Glauber dynamics of a lattice gas on the ruby lattice 3.4.6.4

Every site of the ruby lattice 3.4.6.4 (each site has 2 hexagon bonds and 2 triangle bonds) has a particle (●) or none (○). A configuration's weight has a factor 1/4 per hexagon bond with both ends occupied, 1/2 per triangle bond with both ends occupied and 2 per particle. At rate 1 each site is redrawn given the rest. Bound the generator's least nonzero decay rate Δ, for all large periodic systems whose sides are multiples of 6 cells.

All bounds and ranges are rounded outwards (lower limits down, upper ones up). The percentage width comes from the printed bounds.

Dobrushin's bound. A one-site difference between two coupled copies heals at rate 1. It spreads to a neighbour no faster than its influence, the total variation by which it changes that neighbour's law. So Δ ≥ 1 − Σ influence. Throughout, outside neighbours are treated as independent, even if shared or adjacent, which only adds cases. A site's law, as one neighbour (the partner) changes, with one row for each value of its odds:
other neighbours | odds ●:○ without the partner | P(●) if the partner is ●, ○ | influence
hexagon bond:
hexagon ●, triangle ●● | 1:8 | 1/33, 1/9 | 8/99
hexagon ●, triangle ●○ | 1:4 | 1/17, 1/5 | 12/85
hexagon ●, triangle ○○ | 1:2 | 1/9, 1/3 | 2/9
hexagon ○, triangle ●○ | 1:1 | 1/5, 1/2 | 3/10
hexagon ○, triangle ○○ | 2:1 | 1/3, 2/3 | 1/3
triangle bond:
hexagon ●●, triangle ● | 1:16 | 1/33, 1/17 | 16/561
hexagon ●●, triangle ○ | 1:8 | 1/17, 1/9 | 8/153
hexagon ●○, triangle ● | 1:4 | 1/9, 1/5 | 4/45
hexagon ●○, triangle ○ | 1:2 | 1/5, 1/3 | 2/15
hexagon ○○, triangle ● | 1:1 | 1/3, 1/2 | 1/6
hexagon ○○, triangle ○ | 2:1 | 1/2, 2/3 | 1/6
Here 1 − (2·1/3 + 2·1/6) is 0, so it fails.

Pairs. Minus the generator is a sum H of projectors hₓ = 1 − (conditional average over site x), which commute unless adjacent, so H² ≥ H + Σ{h,h′} over bonds. Also {h,h′} ≥ −c(h + h′), with c the two sites' maximal correlation given the rest. The largest distinct values:
bond | their odds without each other | joint weights | c²
hexagon | 2:1, 2:1 | [[1,2], [2,1]] | 3²/(3·3·3·3) = 1/9
triangle | 1:1, 1:1 | [[1,2], [2,2]] | 2²/(3·4·3·4) = 1/36
So the largest c on each bond equals the largest influence, and this gains nothing on Dobrushin.

The coefficient of h may depend on the other sites, which h leaves alone. An exact check shows {h,h′} + ah + a′h′ ≥ 0 with these a, listed by the site's odds without its partner, for partner ●, ○:
hexagon bond: 1:8 → 0.338, 0.073; 2:1 → 0.386, 0.282; 1:4 → 0.334, 0.128; 1:2 → 0.363, 0.2; 1:1 → 0.436, 0.246
triangle bond: 1:16 → 0.074, 0.028; 2:1 → 0.192, 0.129; 1:8 → 0.126, 0.048; 1:4 → 0.193, 0.075; 1:2 → 0.184, 0.119; 1:1 → 0.211, 0.138
Over its bonds, a site's a add up, for example, to 0.073 + 0.363 + 2·0.193 = 0.822 amid hexagon ●○, triangle ●●; 0.128 + 0.436 + 0.075 + 0.184 = 0.823 amid hexagon ●○, triangle ●○; 2·0.363 + 2·0.048 = 0.822 amid hexagon ●●, triangle ○○; 0.386 + 0.2 + 2·0.119 = 0.824 amid hexagon ●○, triangle ○○; 2·0.2 + 2·0.211 = 0.822 amid hexagon ○○, triangle ●●; 2·0.246 + 0.192 + 0.138 = 0.822 amid hexagon ○○, triangle ●○; 2·0.282 + 2·0.129 = 0.822 amid hexagon ○○, triangle ○○. The largest possible sum is 0.824, so Δ ≥ 0.176.

Clusters. A semidefinite program shares the products in H² among the bonds and the connected sets of k sites, so that each set's Σb{h,h′} + Σah is ≥ 0 for every boundary. Then Δ ≥ 1 − Σa, summed over the sets that contain a site.
k | shapes | boundary cases | Δ ≥ (each a constant) | Δ ≥ (each a depends on the neighbours) | unknowns in the latter | seconds
2 | 2 | 36 | none | 0.179 | 22 | 0.02
3 | 3 | 211 | 0.229 | 0.312 | 94 | 0.3
4 | 7 | 1342 | 0.253 | 0.320 | 261 | 14
Without the positive products of non-neighbours, k = 4 gives 0.309.

Upper bound. Δ ≤ ⟨H²⟩/⟨H⟩ for any test function. Take Σεₓuₓ, with u = 1, 0 on ●, ○ and ε having phases in multiples of π/3 whose differences have mean cosine −1 on hexagon bonds and −1/2 on triangle bonds (averaging over the pattern's symmetric images gives every such bond that mean). With dₓ = hₓuₓ, the ratio is 1 + 2Σ_bonds Re(ε*ε′)⟨dd′⟩/Σ_sites |ε|²⟨d²⟩. Each average lies between its extremes over all boundary conditions of a surrounding patch:
patch | ⟨d²⟩ | ⟨dd′⟩ hexagon | ⟨dd′⟩ triangle | Δ ≤
8 sites (0.02 s) | 0.14 to 0.222 | 0.0337 to 0.066 | 0.015 to 0.0355 | 0.629
10 sites (0.02 s) | 0.146 to 0.216 | 0.0347 to 0.0636 | 0.0156 to 0.034 | 0.607
14 sites (0.04 s) | 0.152 to 0.204 | 0.0365 to 0.0591 | 0.0169 to 0.0301 | 0.560
20 sites (0.6 s) | 0.168 to 0.199 | 0.0404 to 0.0499 | 0.0183 to 0.0274 | 0.503
Per cell, the last is 1 + (−12·0.0404 − 6·0.0183)/(6·0.199). So 0.320 ≤ Δ ≤ 0.503, a width of 36% of the upper bound.